Lattice gas on the strained honeycomb lattice, with V₁, V₂, V₃ and W

The infinite strained honeycomb lattice has sites (0,0), (0,2), repeated with periods (1,3) and (−1,3), with metric R² = 4x² + y². Each site has an occupation n = 0 or 1, and H = Σ V nᵢnⱼ + Σ W nᵢnⱼnₖ, counting each pair once, with couplings labelled by symmetry class. W acts on every image of the triangle (1,−1), (0,0), (2,0) (1 per site).

class | R² | example | pairs per site
1 | 4 | (0,0) to (0,2) | 1/2
2 | 5 | (1,−1) to (0,0) | 1
3 | 13 | (0,0) to (1,3) | 2

Bound the least energy per site E₀ at each density θ from 0 to 1, for (V₁, V₂, V₃, W) = (6, 3, 1, −1), (6, 5, 4, −2), (6, 5, 4, −1), (8, 5, 4, 1) and (12, 1, 2, 1).

With spatial averages θ = ⟨n⟩, P = ⟨nᵢnⱼ⟩ and T = ⟨nᵢnⱼnₖ⟩, the energy per site is E = (1/2)V₁P₁ + V₂P₂ + 2V₃P₃ + WT. An inequality that holds in every state of a small cluster can be averaged over all the cluster's symmetry images. That makes it a linear constraint on these moments in any configuration, periodic or not. Below, a, b, c, … are the values on a cluster's sites, in order, and brackets give the classes of their pairs. Coexisting domains of two structures attain the chord between their points (θ, E). Kanamori's method proves a chord to be E₀ by writing E minus the chord as a sum of nonnegative terms.

For (6, 3, 1, −1), E = 3P₁ + 3P₂ + 2P₃ − T. A search of periodic cells suggests these structures, with moments (θ, P₁, P₂, P₃, T):
I: the empty lattice; (0, 0, 0, 0, 0); E = 0
II: particles only where y ≡ 0, 5 mod 9 (6-site cell); (1/3, 0, 0, 0, 0); E = 0
III: particles only where y ≡ 2 mod 3 (2-site cell); (1/2, 0, 0, 1/2, 0); E = 1
IV: vacancies only where y ≡ 0, 5 mod 9 (6-site cell); (2/3, 1/3, 1/3, 1/3, 1/3); E = 7/3
V: the full lattice; (1, 1, 1, 1, 1); E = 7

On the triangle a (1,−1), b (0,0), c (2,0) [ab, ac in class 2; abc in T], ⟨ab(1−c) + ac(1−b)⟩ = 2P₂ − 2T, so L₁ = P₂ − T ≥ 0.
Chord I–II is exact, as E = L₁ + 3P₁ + 2P₂ + 2P₃ ≥ 0.
On the triangle a (1,−1), b (0,0), c (0,2) [bc in class 1; ab in 2; ac in 3], the integer N = a+b+c has ⟨N⟩ = 3θ and ⟨N²⟩ = 3θ + 2P₁ + 2P₂ + 2P₃, so (N−1)(N−2) ≥ 0 gives L₂ = 1 − 3θ + P₁ + P₂ + P₃ ≥ 0.
Chord II–III is exact, as E − (6θ − 2) = L₁ + 2L₂ + P₁ ≥ 0.
On (0,0), (0,2) [in class 1], L₃ = ⟨(1−a)(1−b)⟩ = 1 − 2θ + P₁ ≥ 0.
Chord III–IV is exact, as E − (8θ − 3) = L₁ + 2L₂ + L₃ ≥ 0.
On (0,0), (1,3) [in class 3], L₄ = ⟨(1−a)(1−b)⟩ = 1 − 2θ + P₃ ≥ 0.
On (1,−1), (0,0) [in class 2], L₅ = ⟨(1−a)(1−b)⟩ = 1 − 2θ + P₂ ≥ 0.
Chord IV–V is exact, as E − (14θ − 7) = L₁ + 3L₃ + 2L₄ + 2L₅ ≥ 0.

So at chemical potential μ the ground state has θ = 1/3 for 0 < μ < 6, θ = 1/2 for 6 < μ < 8 and θ = 2/3 for 8 < μ < 14. A linear program at fixed θ also bounds E₀, starting from the range that the one-site moment leaves each term alone (Fréchet's inequalities). The table gives its bound at the θ of II, III and IV as larger clusters are admitted, and the worst gap there, relative to the 25/27 by which IV beats a random arrangement with the same θ, which has E = 88/27.

θ | 1/3 | 1/2 | 2/3 | gap
each term alone (Fréchet) | −1/3 | −1/2 | 2 | 162%
plus L on ≤ 3 sites | 0 | 1 | 7/3 | 0

For (6, 5, 4, −2), E = 3P₁ + 5P₂ + 8P₃ − 2T. The candidates are:
I: θ = 0, E = 0
II: θ = 1/3, E = 0
VI: particles only where y ≡ 0, 5 mod 6 (4-site cell); (1/2, 0, 1/2, 0, 1/2); E = 3/2
IV: θ = 2/3, E = 14/3
V: θ = 1, E = 14

Chord I–II is exact, as E = 2L₁ + 3P₁ + 3P₂ + 8P₃ ≥ 0.
Chord II–VI is exact, as E − (9θ − 3) = 2L₁ + 3L₂ + 5P₃ ≥ 0.
Chord VI–IV is exact, as E − (19θ − 8) = 2L₁ + 3L₂ + 5L₄ ≥ 0.
Chord IV–V is exact, as E − (28θ − 14) = 2L₁ + 3L₃ + 8L₄ + 3L₅ ≥ 0.
So θ = 1/3 for 0 < μ < 9, θ = 1/2 for 9 < μ < 19 and θ = 2/3 for 19 < μ < 28. At θ = 1/2 the linear program's bound, with Fréchet's inequalities always kept, drops from 3/2 to 1/2 without L₁ and 0 without L₂. No other single L matters there.

For (6, 5, 4, −1), E = 3P₁ + 5P₂ + 8P₃ − T. The candidates are:
I: θ = 0, E = 0
II: θ = 1/3, E = 0
VII: particles only where x ≡ 0 mod 2 (4-site cell); (1/2, 1/2, 0, 0, 0); E = 3/2
IV: θ = 2/3, E = 5
V: θ = 1, E = 15

Chord I–II is exact, as E = L₁ + 3P₁ + 4P₂ + 8P₃ ≥ 0.
Chord II–VII is exact, as E − (9θ − 3) = L₁ + 3L₂ + P₂ + 5P₃ ≥ 0.
Chord VII–IV is exact, as E − (21θ − 9) = L₁ + 3L₂ + 5L₄ + L₅ ≥ 0.
Chord IV–V is exact, as E − (30θ − 15) = L₁ + 3L₃ + 8L₄ + 4L₅ ≥ 0.
So θ = 1/3 for 0 < μ < 9, θ = 1/2 for 9 < μ < 21 and θ = 2/3 for 21 < μ < 30. At θ = 1/2 the linear program's bound drops from 3/2 to 1 without L₁ and 0 without L₂. No other single L matters there.

For (8, 5, 4, 1), E = 4P₁ + 5P₂ + 8P₃ + T. The candidates are:
I: θ = 0, E = 0
II: θ = 1/3, E = 0
VII: θ = 1/2, E = 2
IV: θ = 2/3, E = 6
VIII: vacancies only at (0,0), (2,2), with periods (2,6), (−2,6) (8-site cell); (3/4, 1/2, 1/2, 1/2, 1/4); E = 35/4
V: θ = 1, E = 18

Chord I–II is exact, as E = 4P₁ + 5P₂ + 8P₃ + T ≥ 0.
Chord II–VII is exact, as E − (12θ − 4) = 4L₂ + P₂ + 4P₃ + T ≥ 0.
On a (−1,−1), b (1,−1), c (0,0), d (0,2) [cd in 1; ad, bd in 3; abc in T], L₆ = ⟨abcd + a(1−b)(1−c)(1−d) + (1−a)(1−c)(1−d) + (1−a)(1−b)(1−d)⟩ = 2 − 5θ + P₁ + 2P₃ + T ≥ 0.
Chord VII–IV is exact, as E − (24θ − 10) = 3L₂ + 3L₄ + 2L₅ + L₆ ≥ 0.
Chord IV–VIII is exact, as E − (33θ − 16) = 3L₃ + 6L₄ + 5L₅ + L₆ ≥ 0.
On the sites of L₁, L₇ = ⟨a(1−b)(1−c)⟩ = θ − 2P₂ + T ≥ 0.
Chord VIII–V is exact, as E − (37θ − 19) = 4L₃ + 8L₄ + 7L₅ + L₇ ≥ 0.
So θ = 1/3 for 0 < μ < 12, θ = 1/2 for 12 < μ < 24, θ = 2/3 for 24 < μ < 33 and θ = 3/4 for 33 < μ < 37.

For (12, 1, 2, 1), E = 6P₁ + P₂ + 4P₃ + T. The candidates are:
I: θ = 0, E = 0
II: θ = 1/3, E = 0
VI: θ = 1/2, E = 1
IV: θ = 2/3, E = 4
VIII: θ = 3/4, E = 23/4
V: θ = 1, E = 12

Chord I–II is exact, as E = 6P₁ + P₂ + 4P₃ + T ≥ 0.
On a (1,−1), b (0,0), c (2,0), d (0,2), e (2,2), add these lines, whose means follow the arrows:
  −(a + d + e) → −3θ
  bd + ce → 2P₁
  ad + ae → 2P₃
  de − bc → 0, in a further class 4, with R² = 16
  abc → T
Over 2⁵ states the least sum is −1, so L₈ = 1 − 3θ + 2P₁ + 2P₃ + T ≥ 0.
Chord II–VI is exact, as E − (6θ − 2) = L₂ + L₈ + 3P₁ + P₃ ≥ 0.
Chord VI–IV is exact, as E − (18θ − 8) = L₂ + 4L₃ + L₄ + L₆ ≥ 0.
Chord IV–VIII is exact, as E − (21θ − 10) = 5L₃ + 2L₄ + L₅ + L₆ ≥ 0.
Chord VIII–V is exact, as E − (25θ − 13) = 6L₃ + 4L₄ + 3L₅ + L₇ ≥ 0.
So θ = 1/3 for 0 < μ < 6, θ = 1/2 for 6 < μ < 18, θ = 2/3 for 18 < μ < 21 and θ = 3/4 for 21 < μ < 25.

The searches whose results were kept took 0.3 s.